The anatomy of a DQG certificate for oxazole (C₃H₃NO), (10e, 10o)

The model geometry is planar Cs, with these bond lengths in Å: C1–C2 1.36; C1–N 1.37; C2–O 1.35; C3–O 1.34; C3–N 1.29; C1–H1 1.07; C2–H2 1.07; C3–H3 1.07. Angles: N–C1–C2 108°, O–C2–C1 108°, H1–C1–C2 130°, H2–C2–C1 134°, H3–C3–N 126°. H is the Coulomb Hamiltonian of 10 electrons in the 10 natural orbitals of a ¹A′ CASSCF/def2-SVP solution, with 13 inner orbitals (12 a′, 1 a″) kept full. This finite model is defined by its integrals in double precision, and its lower bounds say nothing about the continuum.

Orbitals (Cs labels; main atomic weights):
1 (a′): σ(C3–O); O 2p 53%, C3 2p 21%
2 (a′): σ(C1–C2, C2–H2); C2 2s 33%, C1 2p 25%, C2 2p 16%
3 (a′): σ(C1–C2, C2–H2); C2 2p 46%, H2 1s 24%
4 (a″): π(C1–C2, C1–N); C1 2p 40%, N 2p 36%
5 (a″): π(C1–C2, C3–N); C3 2p 34%, C2 2p 32%, N 2p 21%
6 (a″): π*(C–C, C–O, C–N); C3 2p 40%, C2 2p 24%, N 2p 16%
7 (a″): π*(C–C, C–N); C1 2p 40%, N 2p 26%, C2 2p 23%
8 (a′): σ*(C1–C2, C2–H2); C2 2s 39%, H2 1s 25%, C1 2p 14%
9 (a′): σ*(C3–O); C3 2p 25%, C2 2p 13%, C3 2s 13%
10 (a′): σ*(C–C, C–O, C–H); C2 2p 28%, H2 1s 17%, O 2p 13%

The determinant Φ with occupations |2222200000⟩ lies at −244.4408 hartree. E is H's lowest singlet eigenvalue, in millihartree (mEh) from there, and −E will be called the correlation energy. Which spin and symmetry blocks of the D, Q and G conditions carry the lower bound, and which squares hold its slack?

Energy bounds are rounded outwards (lower ones down, upper ones up). The gaps and percentages that follow come from the printed numbers, except the channels' shares in Φ and Ψ, which are rounded to add up to 100%.

⟨H⟩ is linear in the one- and two-electron density matrices (the moments), so its minimum under conditions that every state obeys is a lower bound, here certified in interval arithmetic. The minimizing moments are called the optimum. With annihilators a, occupations n = a†a and their total N, ⟨B†B⟩ ≥ 0 for any linear combination B of monomials aa (D), a†a† (Q) or a†a (G). The moments are spin-invariant, and obey the sum rules ⟨X(N − 10)⟩ = ⟨XS_z⟩ = 0 for X = 1 or a†a. So the 10 electrons form 15 singlet and 30 triplet pairs, as do the 10 holes. The singlet operators are P(p,q) = (a_p↑a_q↓ + a_q↑a_p↓)/√2, P(p,p) = a_p↑a_p↓ and C(p,q) = (a†_p↑a_q↑ + a†_p↓a_q↓)/√2, and the triplets are represented by R(p,q) = a_p↑a_q↑ and M(p,q) = a†_p↑a_q↓. Each condition thus splits into a singlet and a triplet channel, which are matrices with a row for each operator.

Full CI (9,772 ¹A′ functions) gives a state Ψ with the leading weights |2222200000⟩ 0.909, |2221111000⟩ 0.024, |2222020000⟩ 0.017, |2220202000⟩ 0.0073, |2222002000⟩ 0.0054, |2220220000⟩ 0.0027 and occupations 1.984, 1.983, 1.979, 1.947, 1.917, 0.075, 0.060, 0.020, 0.017, 0.016. Ψ proves E ≤ −123.14 and is numerically exact, so a lower bound's gap to that is its own slack. DQG gives E ≥ −138.46 in 1.3 s, a gap of 15.32 mEh, or 12% of the correlation energy.

The multipliers found write H − L = Σ w B†B, with L the bound and w ≥ 0 in mEh, up to the sum rules and the spin average. So in Φ the squares add up to −L = 138.46 mEh. These are the largest, with the leading terms of each normalized B (all such details are uncertified).
block | terms of B that annihilate Φ | its other terms | w | ⟨B†B⟩ in Φ | product
G singlet A′ | 0.49 C(1,9) + 0.38 C(3,10) − 0.34 C(2,8) + … | 0.20 C(1,1) − 0.17 C(4,4) − 0.10 C(5,5) + 0.07 C(3,3) − 0.07 C(7,5) + … | 1448 | 0.024 | 34.8
G singlet A′ | 0.51 C(1,9) + 0.43 C(1,10) + 0.36 C(3,9) + … | 0.06 C(7,5) + 0.06 C(4,4) + 0.06 C(2,2) − 0.05 C(1,1) − 0.05 C(5,5) + … | 1190 | 0.014 | 16.7
G triplet A′ | 0.57 M(4,7) − 0.48 M(5,6) − 0.43 M(4,6) + … | 0.13 M(6,5) − 0.11 M(7,4) + 0.06 M(6,4) − 0.05 M(7,5) + … | 287 | 0.035 | 10.0
G triplet A′ | 0.68 M(2,8) − 0.48 M(3,10) + 0.38 M(3,9) + … | −0.06 M(8,2) − 0.05 M(7,5) − 0.04 M(6,5) + 0.04 M(10,3) + 0.04 M(7,4) + … | 596 | 0.014 | 8.34
That is 50% of the sum.

In Ψ they add up to the gap, and the bound would be exact if every B annihilated Ψ. These are the largest there.
block | terms of B that annihilate Φ | its other terms | w | ⟨B†B⟩ in Ψ | product
G singlet A″ | 0.45 C(5,8) + 0.44 C(2,7) + 0.42 C(2,6) + … | 0.03 C(8,5) + 0.03 C(6,2) + 0.02 C(7,2) − 0.02 C(8,4) − 0.02 C(7,1) + … | 422 | 0.0024 | 1.01
G singlet A′ | 0.40 C(9,10) + 0.36 C(10,9) − 0.28 C(8,8) + … | 0.40 C(1,1) − 0.25 C(2,2) − 0.17 C(3,3) + … | 1730 | 0.00050 | 0.865
G singlet A′ | 0.57 C(5,7) − 0.49 C(4,6) − 0.35 C(5,6) + … | 0.16 C(1,1) − 0.16 C(5,5) − 0.11 C(6,4) + 0.10 C(7,5) − 0.06 C(2,2) + … | 273 | 0.0021 | 0.573
G singlet A″ | 0.54 C(3,5) − 0.40 C(3,4) − 0.31 C(7,8) + … | −0.02 C(6,2) − 0.02 C(8,5) + … | 139 | 0.0042 | 0.584
That is 20% of the sum.

Each channel's share of those two sums, over all its squares before rounding, and the bound without it:
channel | rows | in Φ | in Ψ | E ≥ without it | factor on the gap
D singlet | 55 | 8% | 6% | −141.68 | ×1.21
D triplet | 45 | < 1% | 6% | −138.97 | ×1.03
Q singlet | 55 | 8% | 7% | −142.00 | ×1.23
Q triplet | 45 | < 1% | 6% | −138.61 | ×1.01
G singlet | 100 | 62% | 55% | −798 | ×44.1
G triplet | 100 | 22% | 20% | −153.8 | ×2.00

Without the G singlet, the optimum violates G, for example on orbitals 4 [π(C1–C2, C1–N)], 5 [π(C1–C2, C3–N)], 6 [π*(C–C, C–O, C–N)] and 7 [π*(C–C, C–N)]. Take B₁ = a†₅↑a₄↑, B₂ = a†₇↑a₆↑ and B₃ = a†₅↑a₆↑.
rounded mean of | Ψ | optimum
B₁†B₁ = n₄↑(1−n₅↑) = n₄↑ − n₄↑n₅↑ | 0.039 | 0.186
B₂†B₂ = n₆↑(1−n₇↑) = n₆↑ − n₆↑n₇↑ | 0.036 | 0.154
B₃†B₃ = (1−n₅↑)n₆↑ = n₆↑ − n₅↑n₆↑ | 0.025 | 0.147
B₁†B₂ = a†₄↑a₅↑a†₇↑a₆↑ = a†₄↑a†₇↑a₆↑a₅↑ | 0.013 | 0.107
B₁†B₃ = (1 − n₅↑)a†₄↑a₆↑ | 0.000 | −0.120
B₂†B₃ = −n₆↑a†₅↑a₇↑ | 0.000 | 0.162
For B = B₁ − B₂ + B₃, the last column gives ⟨B†B⟩ = 0.186 + 0.154 + 0.147 − 2×0.107 − 2×0.120 − 2×0.162 = −0.291, against 0.074 in Ψ.

Without the G triplet, the optimum violates G, for example on orbitals 4 [π(C1–C2, C1–N)], 5 [π(C1–C2, C3–N)], 6 [π*(C–C, C–O, C–N)] and 7 [π*(C–C, C–N)]. Take B₁ = a†₇↑a₄↓, B₂ = a†₆↑a₅↓ and B₃ = a†₅↑a₆↓.
rounded mean of | Ψ | optimum
B₁†B₁ = n₄↓(1−n₇↑) = n₄↓ − n₄↓n₇↑ | 0.960 | 0.959
B₂†B₂ = n₅↓(1−n₆↑) = n₅↓ − n₅↓n₆↑ | 0.948 | 0.951
B₃†B₃ = (1−n₅↑)n₆↓ = n₆↓ − n₅↑n₆↓ | 0.027 | 0.032
B₁†B₂ = a†₄↓a₇↑a†₆↑a₅↓ = −a†₄↓a†₆↑a₇↑a₅↓ | −0.020 | −0.004
B₁†B₃ = a†₄↓a₇↑a†₅↑a₆↓ = −a†₄↓a†₅↑a₇↑a₆↓ | −0.089 | −0.119
B₂†B₃ = a†₅↓a₆↑a†₅↑a₆↓ = −a†₅↑a†₅↓a₆↓a₆↑ | 0.131 | 0.169
For B = B₁ − B₂ + 6B₃, the last column gives ⟨B†B⟩ = 0.959 + 0.951 + 36×0.032 + 2×0.004 − 12×0.119 − 12×0.169 = −0.386, against 0.280 in Ψ.

Without the Q singlet, the optimum violates Q, for example on orbitals 4 [π(C1–C2, C1–N)] and 7 [π*(C–C, C–N)]. Take B₁ = a†₇↑a†₇↓ and B₂ = a†₄↑a†₄↓.
rounded mean of | Ψ | optimum
B₁†B₁ = (1−n₇↑)(1−n₇↓) = 1 − n₇↑ − n₇↓ + n₇↑n₇↓ | 0.9539 | 0.9577
B₂†B₂ = (1−n₄↑)(1−n₄↓) = 1 − n₄↑ − n₄↓ + n₄↑n₄↓ | 0.0113 | 0.0137
B₁†B₂ = a₇↓a₇↑a†₄↑a†₄↓ = a†₄↑a†₄↓a₇↓a₇↑ | −0.0871 | −0.1247
In the last column the cross term's size exceeds the Cauchy–Schwarz limit √(0.9577×0.0137) = 0.1145. For B = B₁ + 7B₂, ⟨B†B⟩ = 0.9577 + 49×0.0137 − 14×0.1247 = −0.1168, against 0.2882 in Ψ.

Without the D singlet, the optimum violates D, for example on orbitals 5 [π(C1–C2, C3–N)], 6 [π*(C–C, C–O, C–N)] and 9 [σ*(C3–O)]. Take B₁ = a₅↓a₅↑, B₂ = a₆↓a₆↑ and B₃ = a₉↓a₉↑.
rounded mean of | Ψ | optimum
B₁†B₁ = n₅↑n₅↓ | 0.942 | 0.944
B₂†B₂ = n₆↑n₆↓ | 0.022 | 0.026
B₃†B₃ = n₉↑n₉↓ | 0.003 | 0.003
B₁†B₂ = a†₅↑a†₅↓a₆↓a₆↑ | −0.131 | −0.149
B₁†B₃ = a†₅↑a†₅↓a₉↓a₉↑ | −0.003 | −0.040
B₂†B₃ = a†₆↑a†₆↓a₉↓a₉↑ | 0.001 | −0.008
For B = B₁ + 4B₂ + 4B₃, the last column gives ⟨B†B⟩ = 0.944 + 16×0.026 + 16×0.003 − 8×0.149 − 8×0.040 − 32×0.008 = −0.360, against 0.302 in Ψ.

Without the D triplet, the optimum violates D, for example on orbitals 2, 3 [σ(C1–C2, C2–H2)], 8 [σ*(C1–C2, C2–H2)], 9 [σ*(C3–O)] and 10 [σ*(C–C, C–O, C–H)]. Take B₁ = a₁₀↑a₂↑, B₂ = a₉↑a₂↑ and B₃ = a₈↑a₃↑.
rounded mean of | Ψ | optimum
B₁†B₁ = n₂↑n₁₀↑ | 0.00715 | 0.00585
B₂†B₂ = n₂↑n₉↑ | 0.00754 | 0.00531
B₃†B₃ = n₃↑n₈↑ | 0.00688 | 0.00521
B₁†B₂ = n₂↑a†₁₀↑a₉↑ | 0.00071 | −0.00091
B₁†B₃ = a†₂↑a†₁₀↑a₈↑a₃↑ | 0.00444 | 0.00500
B₂†B₃ = a†₂↑a†₉↑a₈↑a₃↑ | −0.00299 | −0.00323
For B = 3B₁ − 2B₂ − 4B₃, the last column gives ⟨B†B⟩ = 9×0.00585 + 4×0.00531 + 16×0.00521 + 12×0.00091 − 24×0.00500 − 16×0.00323 = −0.00351, against 0.04167 in Ψ.

Dropping a single symmetry block of G gives these lower bounds, and factors on the gap.
symmetry | rows | singlet | triplet
A′ | 52 | −783 (×43.1) | −153.6 (×1.99)
A″ | 48 | −145.0 (×1.43) | −138.71 (×1.02)